Slowest relaxation of a stirred mixture of 3 species

N particles react by
2A ⇌ A + B, k = 3 forward, 1 back
2A ⇌ B + C, k = 6 forward, 1 back
A + C ⇌ B + C, k = 3 forward, 1 back
B + C ⇌ 2C, k = 2 forward, 3 back
at rates k·nn′/N, or k·n(n − 1)/N for like reactants. Bound the master equation's least nonzero decay rate Δ, over all compositions, as N → ∞.

All bounds are rounded outwards (lower ones down, upper ones up). The percentage width comes from the printed bounds.

Write dp/dt = −Hp/N. Detailed balance holds at A:B:C = 1:3:2, so H is similar to a sum of positive terms hᵢⱼ, one for each pair of particles. Two particles: H = [[18,−1,0,−1,0], [−6,1,0,0,0], [0,0,3,−1,0], [−12,0,−3,4,−6], [0,0,0,−2,6]] on AA,AB,AC,BC,CC; and H = 0 on any other pair. So a pair term has norm at most 19.182.

Upper bounds. The fractions obey a′ = −15a² + ab − 3ac + 3bc, b′ = 9a² − ab + 3ac − 4bc + 3c², c′ = 6a² + bc − 3c². Near an equilibrium, linear observables are eigenfunctions up to an error of order 1/√N, so each nonzero eigenvalue x of the linearized dynamics is at least Δ. Among the species present, its matrix is minus the Jacobian. For absent species it is instead minus the rate matrix of one such particle in that background, which counts as lost when a reaction leaves two of them. For example, by composition A:B:C,
0:1:0 has [[1,0,0], [0,0,0], [0,0,4]], x(x − 1)(x − 4) = 0, so Δ ≤ 1.
1:3:2 has [[33,−7,−6], [−21,9,−3], [−12,−2,9]]/6, x(2x² − 17x + 25) = 0, so Δ ≤ (17 − √89)/4 ≤ 1.892.

Lower bounds. H² sums products of pair terms that coincide (≥ 0), share one particle (T) or are disjoint (R ≥ 0). If T + tR ≥ κH for n particles and some fixed t, averaging over the n-subsets of N particles gives T + tR(n − 3)/(N − 3) ≥ κH(N − 2)/(n − 2). For large N the left side is at most H², so Δ ≥ κ/(n − 2). For n = 3, κ is the least generalized eigenvalue away from the zero mode. On the class of connected states on which H acts:
AAA,AAB,AAC,ABB,ABC,ACC,BBC,BCC,CCC: H = [[54,−2,0,0,−1,0,0,0,0], [−18,20,0,−2,0,0,−2,0,0], [0,0,24,0,−2,0,0,−2,0], [0,−6,0,2,0,0,0,0,0], [−36,0,−12,0,8,−6,−2,0,0], [0,0,0,0,−2,12,0,−2,0], [0,−12,0,0,−3,0,8,−6,0], [0,0,−12,0,0,−6,−4,14,−18], [0,0,0,0,0,0,0,−4,18]], T = [[1962,−110,6,4,−40,0,6,0,0], [−990,116,0,−6,15,0,−12,6,0], [36,0,258,0,−38,12,12,−32,18], [108,−18,0,2,0,0,0,0,0], [−1440,60,−228,0,80,−60,−18,30,0], [0,0,24,0,−20,96,12,−38,18], [324,−72,108,0,−27,54,32,−72,108], [0,24,−192,0,30,−114,−48,194,−396], [0,0,24,0,0,12,16,−88,252]], κ = −0.1376
That proves nothing.

Lower bounds on Δ as n grows. Knabe's version uses only the n-particle gap ε and the pair term's norm, and the other columns are κ/(n − 2):
n | largest matrix | gap ε of H ≥ | Knabe (ε − 19.182)/(n − 2) | t = 0 | t = 1 | t = 100 | seconds
3 | 9 | 1.534 | none | fails (≈ −0.14) | fails (≈ −0.14) | fails (≈ −0.14) | 0.01
4 | 14 | 2.142 | none | fails (≈ −0.038) | 0.0350 | 0.735 | 0.02
5 | 20 | 2.72 | none | 0.0174 | 0.129 | 0.881 | 0.02
7 | 35 | 3.901 | none | 0.0814 | 0.258 | 0.954 | 0.02
10 | 65 | 5.913 | none | 0.133 | 0.395 | 0.978 | 0.04
15 | 135 | 9.909 | none | 0.178 | 0.540 | 0.988 | 0.09
25 | 350 | 18.98 | none | 0.219 | 0.666 | 0.9939 | 0.8

So 0.9939 ≤ Δ ≤ 1, a width of 0.61% of the upper bound. A worst state (uncertified) at n = 25, t = 100 has mean composition 4:96:≈0%, against 0:100:0% for the best equilibrium above.